Second-order perturbation theory made rigorous: a lower bound on the ²P° energy of Zr³¹⁺

In Zr³¹⁺, N = 9 electrons move around a fixed nucleus of charge Z = 40. In atomic units their nonrelativistic Hamiltonian is H = Σ h_i + Σ 1/r_ij, with h = −½∇² − Z/r and the second sum over the 36 pairs. We bound E, the lowest energy with total spin S = 1/2, orbital angular momentum L = 1 and odd parity, in the continuum and not just in a basis set. H conserves those and the z components of S and L, so we fix them all. States and levels of H always mean those of this sector. Working is shown rounded, but the final bounds have been verified in interval arithmetic from the exact integrals. Bounds on E are rounded outwards, and the windows between them come from the printed numbers. Some other working uses unrounded values, so its last digits may not match, and a number printed as zero may only be small.

Shells and pairs
The levels of h are −Z²/2n², which is −800 for the K shell (1s) and −200 for the L shell (2s and 2p). Call everything orthogonal to them external, or X. There h ≥ −Z²/18 = −88.9. The lowest occupation of the shells is K²L⁷, with a one-electron energy of −(15/8)Z² = −3000. Its only ²P° term comes from the configuration 1s² 2s² 2p⁵. Call it Φ. Here are the hydrogenic pair states ψ, with the mean number of pairs that Φ has in each. The last column is the squared norm of the part of ψ/r₁₂ in which both electrons are external.
pair | number | ⟨r₁₂⟩ | ⟨1/r₁₂⟩ | both external
1s² ¹S | 1 | 0.05469 | 25.00 | 307
1s2s ¹S | 1 | 0.1543 | 9.273 | 58.2
1s2s ³S | 3 | 0.1565 | 7.517 | 1.58
1s2p ¹P° | 5/2 | 0.1277 | 10.39 | 30.2
1s2p ³P° | 15/2 | 0.1345 | 9.029 | 7.01
2s² ¹S | 1 | 0.2116 | 6.016 | 13.5
2s2p ¹P° | 5/2 | 0.1682 | 7.656 | 20.5
2s2p ³P° | 15/2 | 0.2227 | 5.312 | 2.55
2p² ¹S | 2/3 | 0.1708 | 8.672 | 52.5
2p² ³P | 6 | 0.1805 | 6.562 | 5.77
2p² ¹D | 10/3 | 0.1766 | 7.406 | 20.5
The pairs 2s² ¹S and 2p² ¹S have the same symmetry. The element between them is 0.04719 for r₁₂.

The upper bound
Summed over the pairs, the repulsion is 25.00 + 9.273 + 3·7.517 + (5/2)·10.39 + (15/2)·9.029 + 6.016 + (5/2)·7.656 + (15/2)·5.312 + (2/3)·8.672 + 6·6.562 + (10/3)·7.406 = 285.4, so the hydrogenic state has the energy −2714.6. With Z − q in place of Z in its orbitals, it has −(15/8)(Z² − q²) + 7.134(Z − q). That is least at q = 1.90, and gives E ≤ −2721.4. Hydrogenic orbitals with the separate charges 39.6 for 1s, 37.9 for 2s and 36.4 for 2p, made orthogonal in order of n, give E ≤ −2725.0.

Floors under the other states
Bazley's inequality says that 1/r₁₂ ≥ Π(Π r₁₂ Π)⁻¹Π for any projector Π on pair states. For each pair we may choose Π according to where the other electrons are, since that commutes with everything that acts on the pair. Take Π to project on the KK, KL or LL pair states, whichever makes the number of K electrons 2. The resulting Hamiltonian conserves the occupation of the shells. With two K electrons, each pair within the K and L shells keeps a repulsion of 1/⟨r₁₂⟩. The exception is 2s² ¹S with 2p² ¹S, whose 2 × 2 matrix has to be inverted. That gives them 5.036 and 6.239, with −1.391 between them. All other pairs keep nothing.

In K²L⁶X, the K and L electrons must have spin 0 or 1. Of such terms, 1s² 2s² 2p⁴ ³P keeps the least repulsion, 18.29 + 6.482 + 3·6.388 + 2·7.830 + 6·7.433 + 5.036 + 2·5.947 + 6·4.491 + (1/3)·6.239 + 4·5.541 + (5/3)·5.662 = 181.7. In the same way, each other occupation that occurs in the sector has a floor under its energy.
occupation | one-electron energy ≥ | lowest term | repulsion kept | floor
K²L⁶X | −2888.9 | 1s² 2s² 2p⁴ ³P | 181.7 | −2707.1
K²L⁵X² | −2777.8 | 1s² 2s² 2p³ ⁴S° | 139.9 | −2637.9
KL⁷X | −2288.9 | – | 0 | −2288.9
KL⁶X² | −2177.8 | – | 0 | −2177.8
L⁸X | −1688.9 | – | 0 | −1688.9
L⁷X² | −1577.8 | – | 0 | −1577.8
Of the remaining occupations that symmetry doesn't rule out, K²L⁴X³ has the lowest floor, −2562.7.
Φ itself keeps a repulsion of 229.1, for an energy of −2770.9. So far, then, E ≥ −2770.9.

Treating Φ exactly
We needn't give up any repulsion in Φ. Let μ = ⟨Φ|H|Φ⟩ = −2714.6, and let R = (H − μ)Φ be the residual. Divide the states orthogonal to Φ into parts, such that H is at least the operator that equals μ + g_c on part c, and let w_c be the squared norm of R in that part. For a state aΦ + Σ χ_c, completing the square in each χ_c gives
⟨H − μ + x⟩ ≥ x|a|² + Σ [2 Re(a⟨χ_c|R⟩) + (x + g_c)|χ_c|²] ≥ [x − Σ w_c/(x + g_c)]|a|².
So E ≥ μ − x whenever every x + g_c is positive and x ≥ Σ w_c/(x + g_c). This is the Feshbach–Schur, or Löwdin, bound. Each gap g_c is a floor less μ.

Since Φ is an eigenstate of Σ h_i, R is just the part of (Σ 1/r_ij)Φ that is orthogonal to Φ. Its weight in K²L⁵X² is 13.5 + (5/2)·20.5 + (15/2)·2.55 + (2/3)·52.5 + 6·5.77 + (10/3)·20.5 = 222. Its weight in K²L⁶X can be estimated from the spherical mean Y(r) of the potential that an outer electron feels from the others. The external part of Y times its orbital has a squared norm of ⟨Y²⟩ less the part within K and L, which is 3460 − 3135 = 325 for 2s and 4087 − 3777 = 310 for 2p. That adds up to 2202 over the outer electrons, and with exchange and the other moves it is 1886. Its whole squared norm is the variance σ² = 2779, and the lowest gap is g = 7.5. Temple's inequality would give x = σ²/g = 371. Our inequality with a single part needs x(x + 7.5) = 2779, or x = 49.1. But not all of R lies at the lowest floor. With one part for each occupation, x = 41.4:
part | weight w | gap g | w/(x + g)
K²L⁶X | 1886 | 7.5 | 38.6
K²L⁵X² | 222 | 76.8 | 1.9
KL⁷X | 171 | 425.7 | 0.4
KL⁶X² | 191 | 536.8 | 0.3
L⁸X | 2.04 | 1026 | 0.0
L⁷X² | 307 | 1137 | 0.3

Step 1
We can divide a part further by the hydrogenic shell n of its external electrons, counting the continuum as n = ∞. Beyond shell n, each has h ≥ −Z²/2(n + 1)². At each step we try separating the next shell wherever we can, as far as n = 4 for one external electron and n = 3 for two.

Fixing the angular momentum l of a lone external electron fixes the parity of the others and limits their L, which can rule out their lowest term. In each part of K²L⁶X that isn't yet divided by l, we try separating the l with the most weight among those that would raise the floor.

The Hamiltonian H′ behind the floors discards D = H − H′ ≥ 0, whose mean in Φ is Δ = 285.4 − 229.1 = 56.2. With P = |Φ⟩⟨Φ|, our bound amounts to dropping (1 − P)D(1 − P). If we drop (1 − τP)D(1 − τP) instead, R is multiplied by τ, and Φ loses (1 − τ)²Δ. Writing s = Σ w_c/(x + g_c), the condition becomes x ≥ (1 − τ)²Δ + τ²s, which at the best τ is x ≥ sΔ/(s + Δ).

Of the seven divisions that we try, we list the best two.
try | x falls by
separate n = 3 in K²L⁶X | 7.1
separate l = 0 in K²L⁶X | 0.5
use the discarded repulsion | 13.3
So we use the discarded repulsion. Then x = 28.1, with s = 56.1.

Step 2
Of the seven divisions that we try, we list the best three.
try | x falls by
separate n = 3 in K²L⁶X | 4.0
separate l = 0 in K²L⁶X | 0.3
separate n = 3 in K²L⁵X² | 0.1
So we separate n = 3 in K²L⁶X. Then x = 24.1, with:
part | weight w | gap g | w/(x + g)
K²L⁶X with n = 3 for X | 694 | 7.5 | 22.0
K²L⁶X with n ≥ 4 for X | 1192 | 46.4 | 16.9

Step 3
The floors don't need any repulsion in Φ. So where Π would put a pair's electron back in the L shell to make K²L⁷, we can instead project on pairs with that electron in shell n = 3. The largest eigenvalue of r₁₂ is under 13.62/Z with a K partner and 16.81/Z with an L partner, so that shell's floor in K²L⁶X rises by 40(2/13.62 + 6/16.81) = 20.2. But Φ then keeps only its KK repulsion, so Δ grows to 267.1.

Of the eight divisions that we try, we list the best three.
try | x falls by
separate l = 0 in K²L⁶X with n = 3 for X | 0.2
separate n = 4 in K²L⁶X | 0.7
separate n = 3 in K²L⁵X² | 0.2
let the n = 3 electron of K²L⁶X feel the repulsion | −4.1
So we separate n = 4 in K²L⁶X. Then x = 23.3, with:
part | weight w | gap g | w/(x + g)
K²L⁶X with n = 4 for X | 190 | 46.4 | 2.7
K²L⁶X with n ≥ 5 for X | 1002 | 64.4 | 11.4

Step 4
Of the eight divisions that we try, we list the best three.
try | x falls by
separate l = 0 in K²L⁶X with n = 3 for X | 0.2
separate l = 0 in K²L⁶X with n ≥ 5 for X | 0.0
separate n = 3 in K²L⁵X² | 0.2
let the n = 3 electron of K²L⁶X feel the repulsion | −3.3
We keep a try only if it lowers x by at least 1.2%, before rounding. Here none does, so we stop.

The proof
Take x = 23.4. The lowest gap of any state is 7.5, so every x + g_c is positive, and Σ w_c/(x + g_c) = 694.49/30.887 + 190.09/69.776 + 1001.8/87.776 + 222.04/100.16 + 170.68/449.14 + 191.05/560.25 + 2.0352/1049.1 + 306.53/1160.2 = 39.83. With Δ = 56.25, that makes sΔ/(s + Δ) = 23.32 ≤ x. So E ≥ μ − 23.4, with μ ≥ −2714.7.

Result
−2738.1 ≤ E ≤ −2725.0. The window of 13.1 is 4.6% of the hydrogenic state's repulsion, where Bazley's inequality alone left 45.9.